Combining N-representability conditions on a budget: 9 electrons in 7 orbitals of the phenoxy radical with its C5–H10 bond stretched to 1.55 Å

The phenoxy radical (C₆H₅O, SMILES [O]c1ccccc1, with its heavy atoms numbered from the left), with its C5–H10 bond stretched from 1.08 to 1.55 Å. Bond lengths in Å: O–C2 1.24; C4–C5, C5–C6 1.40; C6–C7 1.37. We keep 9 electrons in 7 localized ROHF/6-31G orbitals of the doublet, and freeze the other 40. Filled in the mean field: 1 = sp(O), 2 = π(O–C2), 3 = π(C5–C6–C7), 4 = σ(C5–H10). Half filled: 5 = p(O). Empty: 6 = σ*(C5–H10), 7 = π*(C4–C5–C6).

H = Σ h_pq E_pq + ½ Σ (pq|rs)(E_pq E_rs − δ_qr E_ps), where E_pq = a_p†a_q + b_p†b_q, and a and b annihilate up and down electrons. Our bounds are for this finite model, defined by these rounded integrals, with h_pq = h_qp, (pq|rs) = (qp|rs) = (rs|pq) and all others zero. Repulsion integrals under 6 were replaced by their mean field. All energies are in millihartree.
h11 = −3497, h22 = −2694, h33 = −2256, h44 = −2239, h55 = −2775, h66 = −1823, h77 = −1924, h14 = 2, h23 = −14, h25 = −399, h27 = −29, h35 = 57, h37 = 52, h46 = −225, h57 = −83
(11|11) = 881, (11|22) = 381, (11|33) = 151, (11|44) = 100, (11|55) = 556, (11|66) = 102, (11|77) = 154, (22|22) = 407, (22|33) = 225, (22|44) = 145, (22|55) = 376, (22|66) = 149, (22|77) = 216, (33|33) = 397, (33|44) = 252, (33|55) = 206, (33|66) = 259, (33|77) = 335, (44|44) = 556, (44|55) = 148, (44|66) = 549, (44|77) = 343, (55|55) = 477, (55|66) = 152, (55|77) = 208, (66|66) = 581, (66|77) = 358, (77|77) = 421
(12|12) = 25, (15|15) = 80, (23|23) = 16, (25|25) = 110, (27|27) = 20, (35|35) = 22, (37|37) = 62, (46|46) = 165, (47|47) = 19, (57|57) = 31, (67|67) = 17
(11|23) = −8, (11|25) = 209, (11|27) = 10, (11|35) = −37, (11|46) = 12, (11|57) = 87, (22|23) = 8, (22|25) = 38, (22|27) = −36, (22|35) = −25, (22|46) = 25, (22|57) = 43, (33|23) = 16, (33|25) = −45, (33|27) = 8, (33|37) = 42, (33|46) = 58, (33|57) = −25, (44|23) = −20, (44|25) = −35, (44|27) = 34, (44|35) = 39, (44|37) = −57, (44|46) = 8, (44|57) = −60, (55|25) = 132, (55|35) = −27, (55|37) = −6, (55|46) = 27, (55|57) = 57, (66|23) = −21, (66|25) = −37, (66|27) = 36, (66|35) = 41, (66|37) = −61, (66|57) = −64, (77|23) = −16, (77|25) = −39, (77|27) = 27, (77|35) = 35, (77|37) = −33, (77|46) = 101, (77|57) = −52
(12|15) = 44, (12|17) = 8, (13|15) = −6, (15|17) = 16, (23|25) = −9, (23|27) = −7, (23|35) = −16, (23|37) = 13, (23|46) = −8, (23|57) = 6, (25|27) = 13, (25|35) = −12, (25|46) = −11, (25|57) = 34, (27|35) = 9, (27|37) = −13, (27|46) = 14, (27|57) = −13, (34|47) = −10, (34|67) = −9, (35|37) = −15, (35|46) = 14, (35|57) = −17, (36|47) = −8, (36|67) = −8, (37|46) = −27, (37|57) = 20, (45|47) = −7, (45|67) = −6, (46|57) = −24, (47|56) = −6, (47|67) = 17, (56|67) = −6

What is the best lower bound on the energy E of the lowest doublet that we can find, if the conditions that we add to P, Q and G may cost 1500 in all? The variational 2-RDM (two-electron reduced density matrix) lower bound, or bootstrap, is a semidefinite program. Its unknowns are the one- and two-body moments (expectation values), and it minimizes ⟨H⟩ under conditions that the true state meets. The moments that it finds, the minimizer, need not be those of any state. They can be taken real, and averaged over spin rotations and the changes of orbitals' signs that leave H unchanged. For an open shell, averaging over rotations makes the program smaller but the bound weaker. We start with the sum rules ⟨N⟩ = 9, ⟨E_pq N⟩ = 9⟨E_pq⟩ and ⟨S²⟩ = ¾, and with ⟨O†O⟩ ≥ 0 for every O that removes two electrons (the P condition), adds two (Q) or moves one (G).

For orbital 1, say, α1 = a1†a1, β1 = b1†b1, α1′ = 1 − α1, n1 = E11, m1 = 2 − n1, S1 is its spin, and s1 and d1 project on single and double occupation. A configuration lists the number of electrons in each orbital. The upper bound comes from a truncated configuration-interaction (CI) trial state, here multireference CISD (up to two electrons moved from 2222100 or 2220120), at −14655.612. Its main configurations, with their weights rounded down, are 2222100 94.7%, 2220120 2.7%, 2122101 0.55%, 2212101 0.48%, 2202102 0.46%, 2222001 0.24%. We build several such states with the help of full CI, which is affordable here, and pick one with a small error. Full CI also guides the search, by showing how much is left to gain. Numbers are computed in floating point unless they are called proved. Proved bounds are rounded outwards. Unproved energies and gains can be off by 1 in their last digit, as we round them so that they add up. Working uses the printed numbers, an expectation value given without working uses the unrounded moments, and a 0 may be a small number rounded.

P, Q and G give −14660.383, which leaves a gap of 4.771. We show a few of the moments, rounded, in units of 10⁻⁴. We mostly pick ones that differ a lot from the trial state's, or that a test below depends on.
moment | meaning | trial state | minimizer
d6 | σ*(C5–H10) doubly occupied | 283 | 306
m4n6 | holes in σ(C5–H10) times electrons in σ*(C5–H10) | 1166 | 1268
S4·S5 | spin correlation of σ(C5–H10) and p(O) | 1 | 27
S5·S6 | spin correlation of p(O) and σ*(C5–H10) | −1 | 145
S5·S7 | spin correlation of p(O) and π*(C4–C5–C6) | −39 | −120
E75 | an electron from p(O) to π*(C4–C5–C6) | −566 | −720
E73² | a pair from π(C5–C6–C7) to π*(C4–C5–C6) | −1363 | −1603
Against the trial state, the minimizer changes the terms of H that move no electrons by +7.13. Among the others, it saves most on moving a pair from π(C5–C6–C7) to π*(C4–C5–C6) (−1.49), then an electron from p(O) to π*(C4–C5–C6) (−1.42), then a pair from σ(C5–H10) to π*(C4–C5–C6) (−1.14).

Erdahl's T1 condition is ⟨O†O + OO†⟩ ≥ 0 for any sum O of products of three annihilators. The three-body terms cancel. T2 is like T1, but for products of a creator followed by two annihilators. The negative eigenvalues of the whole T1 matrix, over spin orbitals, add up to −1486 in those units, with most weight on products of the orbitals 456 (20%), 357 (15%), 467 (7%) and 257 (5%). Those of T2 add up to −6510, led by 7†57 (7%), 6†56 (6%), 5†46 (5%) and 4†46 (4%).

To find the numbered tests, we scan thousands of simple inequalities at the minimizer, and pick a few that it breaks, favouring short ones with a large estimated gain.

(1) The spin of p(O) can couple to σ*(C5–H10) only while that holds one electron, and S5·S6 is −¾ in a singlet and ¼ in a triplet. So S5·S6 ≤ ¼ s6.
⟨¼ s6 − S5·S6⟩ = ¼(36) − 145 = −136, which is impossible. The trial state gives 9.3.

(2) X = β5 + α6 − α4′ takes integer values, so X(X − 1) ≥ 0.
⟨½X(X − 1)⟩ = ⟨α4′ − α4′β5 − α4′α6 + β5α6⟩ = 325 − 176 − 323 + 116 = −58, which is impossible. The trial state gives 3.9.

(3) Let T = S4 + S6, the spin of σ(C5–H10) and σ*(C5–H10), and R = S − T. They must couple to spin ½, so T·S = ½(S² + T² − R²) is 0 if T² = 0, and otherwise has these ranges: T² = ¾, −¼ to ¾; T² = 2, −½ to 1. So T² − T·S ≥ 0.
⟨T·R⟩ = ⟨S1·S4 + S2·S4 + S3·S4 + S4·S5 + S4·S7 + S1·S6 + S2·S6 + S3·S6 + S5·S6 + S6·S7⟩ = 0 + 4 + 3 + 27 + 14 + 0 + (−2) + (−4) + 145 + (−22) = 165
With T·S = T² + T·R, ⟨T² − T·S⟩ = ⟨−T·R⟩ = −165, which is impossible. The trial state gives 16.2.

(4) X = α4′ + α5 − α6 takes integer values, so X(X − 1) ≥ 0.
⟨½X(X − 1)⟩ = ⟨α6 + α4′α5 − α4′α6 − α5α6⟩ = 324 + 158 − 323 − 213 = −54, which is impossible. The trial state gives 4.3.

T2′ extends T2 by letting each of its two squares add its own single annihilators, on any of the same orbitals, to O. Braces limit O to some orbitals. Three sets in braces give the orbitals for each of O's three factors. Doublet or quartet limits O to that spin. We can ask that a few orbitals have a positive reduced density matrix, with only the electron numbers and spins that the other orbitals can complete. Its higher moments are new unknowns, shared with any other condition on those orbitals.
A condition's cost is its number of Lagrange multipliers: one for an equation or inequality, and r(r + 1)/2 for each spin block with r rows, which makes 3724 for P, Q and G. Its least eigenvalue is that of its matrix at the current minimizer, in the moments' units, with a row for each distinct product of operators. Its gain is the rise in the bound when we add it and solve again. A density matrix has a row for each allowed state. Higher moments are chosen to make the least eigenvalue as large as possible, even where kept conditions share them.
These are the candidates, each tried on its own. Some come from the tests. The others are of types drawn at random, with any orbitals picked from many choices for a large estimated gain, at this minimizer or at the one with another candidate added.
condition | cost | least eigenvalue | gain
(a) density matrix of {5,6} | 15 | −68 | 0.317
(b) doublet T2 on {3,5,7}†{4,6}{4,6} | 78 | −147 | 1.534
(c) density matrix of {4,5,6} | 104 | −17 | 0.792
(d) quartet T1 on {2,3,4,5,6,7} | 210 | −52 | 0.931
(e) T2 on {4,5,6} | 423 | −182 | 0.710
(f) quartet T2 on {3,4,5,6,7}†{3,6,7}{4,6,7} | 465 | −32 | 1.050
(g) quartet T1 | 630 | −52 | 0.931
(h) T2′ on {3,5,7}†{4,5}{6,7} | 673 | −140 | 1.000

Do the gains add? We try some pairs.
conditions | cost | sum of their gains | gain together
(a) and (b) | 93 | 1.851 | 1.534
(a) and (c) | 119 | 1.109 | 0.792
(a) and (d) | 225 | 1.248 | 0.979
(a) and (e) | 438 | 1.027 | 0.710
(a) and (f) | 480 | 1.367 | 1.126
(b) and (e) | 501 | 2.244 | 1.534
(b) and (g) | 708 | 2.465 | 1.660
(c) and (d) | 314 | 1.723 | 1.084
(c) and (f) | 569 | 1.842 | 1.424
(d) and (g) | 840 | 1.862 | 0.931
(d) and (h) | 883 | 1.931 | 1.237
(e) and (h) | 1096 | 1.710 | 1.003
Of these pairs, (d) and (g) overlap most, by 0.931. No pair gains much more than its parts.

These are all the combinations that fit the budget and leave no room for another candidate.
conditions | cost | sum of their gains | gain together
(a), (b), (c), (d), (e) and (f) | 1295 | 5.334 | 2.125
(a), (b), (c), (d), (e) and (g) | 1460 | 5.215 | 1.717
(a), (b), (c), (d) and (h) | 1080 | 4.574 | 1.722
(a), (b), (c), (e) and (h) | 1293 | 4.353 | 1.596
(a), (b), (c), (f) and (g) | 1292 | 4.624 | 2.125
(a), (b), (c), (f) and (h) | 1335 | 4.693 | 1.882
(a), (b), (c), (g) and (h) | 1500 | 4.574 | 1.722
(a), (b), (d), (e) and (h) | 1399 | 4.492 | 1.661
(a), (b), (d), (f) and (g) | 1398 | 4.763 | 2.073
(a), (b), (d), (f) and (h) | 1441 | 4.832 | 2.073
(a), (c), (d), (e) and (h) | 1425 | 3.750 | 1.316
(a), (c), (d), (f) and (g) | 1424 | 4.021 | 1.991
(a), (c), (d), (f) and (h) | 1467 | 4.090 | 2.055
(b), (c), (d), (e) and (h) | 1488 | 4.967 | 1.722
(b), (c), (d), (f) and (g) | 1487 | 5.238 | 2.125
We keep (a), (b), (c), (f) and (g). Adding up the separate gains would have chosen (a), (b), (c), (d), (e) and (f), and lost 0.000.

The gap is now 2.646. What is still wrong with the minimizer?
moment | meaning | trial state | minimizer
m2m4 | holes in π(O–C2) times holes in σ(C5–H10) | 11 | 84
m3n7 | holes in π(C5–C6–C7) times electrons in π*(C4–C5–C6) | 303 | 375
m4n6 | holes in σ(C5–H10) times electrons in σ*(C5–H10) | 1166 | 1214
m4n7 | holes in σ(C5–H10) times electrons in π*(C4–C5–C6) | 54 | 158
E73² | a pair from π(C5–C6–C7) to π*(C4–C5–C6) | −1363 | −1565
Against the trial state, the minimizer changes the terms of H that move no electrons by +3.35. Among the others, it saves most on moving a pair from π(C5–C6–C7) to π*(C4–C5–C6) (−1.25), then two electrons from σ(C5–H10) and p(O) to σ*(C5–H10) and π*(C4–C5–C6) (−0.95), then a pair from σ(C5–H10) to π*(C4–C5–C6) (−0.70).

The negative eigenvalues of T1 add up to −456, led by 556 (12%), 357 (10%), 347 (8%) and 467 (7%). Those of T2 add up to −2666, led by 7†57 (7%), 5†37 (5%), 4†46 (4%) and 6†46 (3%).

(5) This tests the amplitude for moving a pair from σ*(C5–H10) to π*(C4–C5–C6) with the T1 operators u = a4a6b6, v = a4b4a6 and w = a4a7b7, writing (u,v) for ⟨u†v + vu†⟩.
(u,u) = ⟨α4α6β6 + α4′α6′β6′⟩ = ⟨α4′ − α4′α6 − α4′β6 + α6β6⟩ = 322 − 309 − 298 + 286 = 1
(v,v) = ⟨α4β4α6 + α4′β4′α6′⟩ = ⟨α6 + α4′β4′ − α4′α6 − β4′α6⟩ = 317 + 295 − 309 − 298 = 5
(w,w) = ⟨α4α7β7 + α4′α7′β7′⟩ = ⟨α4′ − α4′α7 − α4′β7 + α7β7⟩ = 322 − 35 − 44 + 113 = 356
(u,v) = ⟨b6†b4α4′ − b6†b4α6⟩ = 8 − 10 = −2
(u,w) = ⟨a7†b7†b6a6⟩ = 42
(v,w) = ⟨−a7†b7†b4a6⟩ = 3
For O = 11u + 3v − w, (O,O) = 121(1) + 9(5) + 356 + 66(−2) − 22(42) − 6(3) = −552, which is impossible. The trial state gives 145.

(6) X = α5 + α7 − α2′ − α3′ takes integer values, so X(X − 1) ≥ 0.
⟨½X(X − 1)⟩ = ⟨α2′ + α3′ + α2′α3′ − α2′α5 − α2′α7 − α3′α5 − α3′α7 + α5α7⟩ = 48 + 107 + 2 − 41 − 37 − 68 − 92 + 72 = −9, which is impossible. The trial state gives 3.4.

Leaving out each addition in turn would lose 0.000, 0.134, 0.052, 0.408 and 0.326. So the density matrix of {5,6} could now be dropped. For comparison, P, Q and G would leave 1.215 with all of T1 at a cost of 6958, or 0.254 with all of T2′ at a cost of 74781.

For the member of the multiplet with Sz = S, which S₊ annihilates, instead of the average over rotations, P, Q and G alone would cost 10675 and leave an energy gap of 2.108.

For the conditions that we kept, the Lagrange multipliers write H as a constant plus terms with nonnegative expectation values (a sum-of-squares certificate, too long to print). Rounding them and the trial state, checking in exact arithmetic and rounding the result outwards proves −14658.258 ≤ E ≤ −14655.611.
Evaluating the certificate in the trial state shows where the remaining gap is, rounded so as to add up: 0.165 in P, 0.517 in Q, 1.388 in G, 0.123 in doublet T2 on {3,5,7}†{4,6}{4,6}, 0.046 in the density matrix of {4,5,6}, 0.275 in quartet T2 on {3,4,5,6,7}†{3,6,7}{4,6,7} and 0.132 in quartet T1. The other condition has under 0.001. Full CI gives −14655.731, so 0.119 of the gap is the trial state's own error.